⁵¹Ca in the f7/2–p3/2–p1/2–f5/2 shell model with pairing and quadrupole forces, spin 1/2

⁵¹Ca is modelled as eleven neutrons outside an inert ⁴⁰Ca core, in the finite basis of the orbits 0f7/2, 1p3/2, 1p1/2 and 0f5/2 at ε = 0, 2.1, 4 and 6.5 MeV. They interact only through pairing of time-reversed states, with G = 0.4 MeV (so that a J = 0 pair in one orbit gains (j + ½)G), and the force −0.12 MeV·(r₁r₂/b²)² P₂(cos θ₁₂) between distinct nucleons, for oscillator orbitals of length b. Bound E, the lowest of the 790 levels with spin I = 1/2.

Bounds are rounded outwards (lower ones down, upper ones up). Gaps come from the printed numbers, and each set of other percentages is rounded to sum to 100%, counting any unlisted rest.

Some diagonal elements of the interaction V, in MeV:
f7/2–f7/2, J = 0, 2, 4, 6: −2.18, −0.27, 0.19, 0.19
f7/2–p3/2, J = 2…5: −0.36, 0.18, 0.12, 0.27
f7/2–p1/2, J = 3, 4: 0, 0
p3/2–p3/2, J = 0, 2: −1.29, 0.29
p3/2–p1/2, J = 1, 2: 0.49, 0.10
p1/2–p1/2, J = 0: −0.40
Between J = 0 pairs in f7/2, p3/2, p1/2, f5/2, V ≈ [−2.18, −1.74, −0.80, −1.47; −1.74, −1.29, −1.25, −1.10; −0.80, −1.25, −0.40, −1.27; −1.47, −1.10, −1.27, −1.76].

Average over all determinants of (f7/2)⁸ (p3/2)³. Pair counts times means of the unrounded V are 28·0.0255 for f7/2–f7/2, 24·0.1080 for f7/2–p3/2 and 3·0.0287 for p3/2–p3/2. With Σε = 6.3, this centroid, taken without regard to spin, is 9.69.

H is the sum over 55 pairs of V + (ε₁ + ε₂)/10, whose lowest eigenvalues are at least −4.885 (J = 0), −0.874 (J = 2), −0.468 (J = 4) and −0.359 (J = 2). So E ≥ 55·(−4.885) ≥ −268.68. By Sasaki's bound one pair state holds at most (11 − 1)/2 = 5 pairs, so filling the multiplets gives E ≥ 5·(−4.885) + 25·(−0.874) + 25·(−0.468) ≥ −57.98.

Minimizing ⟨H⟩ over two-body density matrices that obey necessary conditions gives a lower bound. Coupled to good angular momentum, the matrix has 94 entries, with ⟨I²⟩ = 3/4. D, Q and G require ⟨O†O⟩ ≥ 0 for O = aa, a†a† and a†a, and T1 and T2 require ⟨O†O + OO†⟩ ≥ 0 for a†a†a† and a†a†a, in blocks labelled by the rank of O. Where a row's optimum clearly violates a block not yet imposed, one is named.
conditions | blocks, largest size | E ≥ | gap | violated eigenvalue | time
D | 7, 8 | −148.64 | 2916% | G(1): −8.0 | 20 ms
DQ | 14, 8 | −91.86 | 1861% | G(1): −3.5 | 40 ms
DG | 15, 13 | 4.52 | 70% | Q(2): −0.14 | 60 ms
DQG | 22, 13 | 5.04 | 60% | T1(3/2): −0.088 | 60 ms
+T1 | 31, 28 | 5.37 | 54% | T2(1/2): −0.027 | 0.2 s
+T2 | 41, 89 | 5.79 | 46% | – | 2 s
From above, diagonalization (15,666 states, 3 s) gives 8.26. So 5.79 ≤ E ≤ 8.26 MeV, with the lower bound from the +T2 row, whose own certificate isn't printed. Gaps to that upper bound are shares of 5.38 MeV, the depth of V's lowest eigenvalue.

In the trial state, the DQG certificate's squares make up its gap of 3.22 MeV (G 87%, Q 9%, D 4%). Of its 8 G blocks, these matter most. Listed, from unrounded values, are the lowest eigenvalue at the DQ optimum, the MeV lost if the block is dropped, its squares' value in the trial state, and the main transitions in its leading square.
block | eigenvalue | loss | value | transitions
(1) | −3.50 | 2.8 | 0.94 | 35% f5/2→f5/2, 20% f5/2→f7/2, 13% p3/2→p3/2
(3) | −3.50 | 2.4 | 0.46 | 42% f7/2→f7/2, 27% p3/2→f7/2, 8% f5/2→p1/2
(2) | −3.50 | 0.85 | 1.01 | 30% p3/2→f7/2, 14% f5/2→p1/2, 13% f5/2→f7/2
(4) | −2.19 | 0.81 | 0.33 | 42% f5/2→p3/2, 31% p1/2→f7/2, 12% p3/2→f7/2
(5) | −1.78 | 0.049 | 0.05 | 50% p3/2→f7/2, 23% f7/2→f7/2, 16% f5/2→f5/2

The orbits' occupations (uncertified), and the number of pairs in the fullest J = 0 state:
optimum | f7/2 | p3/2 | p1/2 | f5/2 | pairs
DQ | 5.00 | 2.00 | 1.00 | 3.00 | 22.41
DQG | 7.00 | 2.32 | 0.80 | 0.88 | 2.02
+T1 | 7.10 | 2.38 | 0.79 | 0.74 | 2.03
+T2 | 7.34 | 2.40 | 0.71 | 0.55 | 1.85
diagonalization | 7.58 | 2.19 | 0.98 | 0.24 | 1.46

The lowest level of each of these spins, with the same H, has these two lower bounds and upper bound:
I | DQG | +T2 | E ≤
1/2 | 5.04 | 5.79 | 8.26
3/2 | 5.18 | 6.01 | 8.14
5/2 | 5.45 | 6.45 | 9.55
7/2 | 5.85 | 7.13 | 9.70
9/2 | 6.39 | 8.03 | 12.47
11/2 | 7.07 | 9.17 | 12.91
13/2 | 7.89 | 10.53 | 14.52
These figures can't order I = 1/2, 5/2, 7/2 or 9/2 against I = 3/2. Above the I = 3/2 level, I = 11/2 lies at 1.03 to 6.90 and I = 13/2 lies at 2.39 to 8.51 MeV.